A wire network of five cells at flux 3/10 per square

1 2 3
4 4 5

Equal digits mark the unit squares of one cell, and thin wires follow the cells' outlines. With f = 3/10 flux quanta per square, bound the lowest eigenvalue λ of (−i d/ds − a)², where a is the vector potential along a wire and junctions are Kirchhoff. In a superconductor, λ sets the Little–Parks shift of Tc.

Bounds are rounded outwards (lower ones down, upper ones up). Percentages come from the printed bounds.

From the picture's lower left corner, the junctions are at A(1, 2), B(2, 2), C(0, 1), D(1, 1), E(2, 1), F(3, 1), G(2, 0). A ring of length P whose flux is δ from an integer costs at least (2πδ/P)². Share out each wire's kinetic energy among rings:

cells enclosed | wires | P | flux | level | share | share×level ≥
1 | AC AD CD | 4 | 3/10 | 9π²/400 | 1/2 | 0.111
4 | CD CG DE EG | 6 | 3/5 | 4π²/225 | 1/2 | 0.087
2, 3 | AB AD BF DE EF | 6 | 3/5 | 4π²/225 | 1/2 | 0.087
3, 5 | BE BF EG FG | 6 | 3/5 | 4π²/225 | 1/2 | 0.087
1, 2, 4, 5 | AB AC BE CG EF FG | 10 | 3/2 | π²/100 | 1/2 | 0.049

No wire's shares may exceed 1 in all, and each wire collects share×level from every ring through it. The phase θ is for later.

wire | cells beside it | ℓ | θ = 2πf∫x dy | share used | cost per probability
AB | 2 | 1 | 0 | 1 | 0.087 + 0.049 = 0.136
AC | 1 | 2 | 0 | 1 | 0.111 + 0.049 = 0.160
AD | 1, 2 | 1 | −3π/5 | 1 | 0.111 + 0.087 = 0.198
BE | 2, 3 | 1 | −6π/5 | 1 | 0.087 + 0.049 = 0.136
BF | 3 | 2 | −9π/5 | 1 | 0.087 + 0.087 = 0.174
CD | 1, 4 | 1 | 0 | 1 | 0.111 + 0.087 = 0.198
CG | 4 | 3 | 0 | 1 | 0.087 + 0.049 = 0.136
DE | 2, 4 | 1 | 0 | 1 | 0.087 + 0.087 = 0.174
EF | 3, 5 | 1 | 0 | 1 | 0.087 + 0.049 = 0.136
EG | 4, 5 | 1 | −6π/5 | 1 | 0.087 + 0.087 = 0.174
FG | 5 | 2 | −9π/5 | 1 | 0.087 + 0.049 = 0.136

The cheapest wire bounds the whole, so λ ≥ 0.136, set by AB, BE, CG, EF and FG. From above, London's trial state has constant modulus. If its phase winds (0, 0, 0, 1, 0) times around the cells, its loop currents 2πj obey Kirchhoff's equations, with lengths as resistances and winding − flux as the source:

4j₁ − j₂ − j₄ = −3/10
−j₁ + 4j₂ − j₃ − j₄ = −3/10
−j₂ + 4j₃ − j₅ = −3/10
−j₁ − j₂ + 6j₄ − j₅ = 1 − 3/5
−j₃ − j₄ + 4j₅ = −3/10

Thus j ≈ (−0.1060, −0.1329, −0.1348, 0.0091, −0.1064), and Σj×(right side) ≈ 0.1477. Times 4π², over the total length 16, this gives λ ≤ 0.3645. The windings (0, 0, 1, 1, 0) give the next-lowest value, 0.4213.

Solving on each wire gives an exact count. The levels below k² number Σ⌊kℓ/π⌋ plus the negative pivots of the Hermitian matrix with diagonal Σ cot kℓ and off-diagonals −Σexp(iθ)/sin kℓ.

Here every kℓ is below π, so only the pivots count.

k | pivots, A to G | count
0.5181 | 4.10, 3.11, 1.93, 2.03, 4.45, 1.79, 0.00040 | 0
0.5182 | 4.10, 3.11, 1.93, 2.03, 4.45, 1.79, −0.0018 | 1

The count gives 0.26842 ≤ λ ≤ 0.26854. The rings reach 51% of that upper bound, and London's exceeds it by 36%.

The three methods at this and other fields:

flux f | rings' bound, best shares | λ | London's bound | windings
1/20 | 0.0136 | 0.0224 to 0.0225 | 0.0227 | (0, 0, 0, 0, 0)
1/10 | 0.0544 | 0.0875 to 0.0876 | 0.0905 | (0, 0, 0, 0, 0)
1/5 | 0.0916 | 0.208 to 0.209 | 0.227 | (0, 0, 0, 1, 0)
3/10 | 0.138 | 0.26842 to 0.26854 | 0.365 | (0, 0, 0, 1, 0)
2/5 | 0.0854 | 0.290 to 0.291 | 0.463 | (0, 0, 1, 1, 0)
1/2 | 0.154 | 0.281 to 0.282 | 0.458 | (0, 1, 0, 1, 1)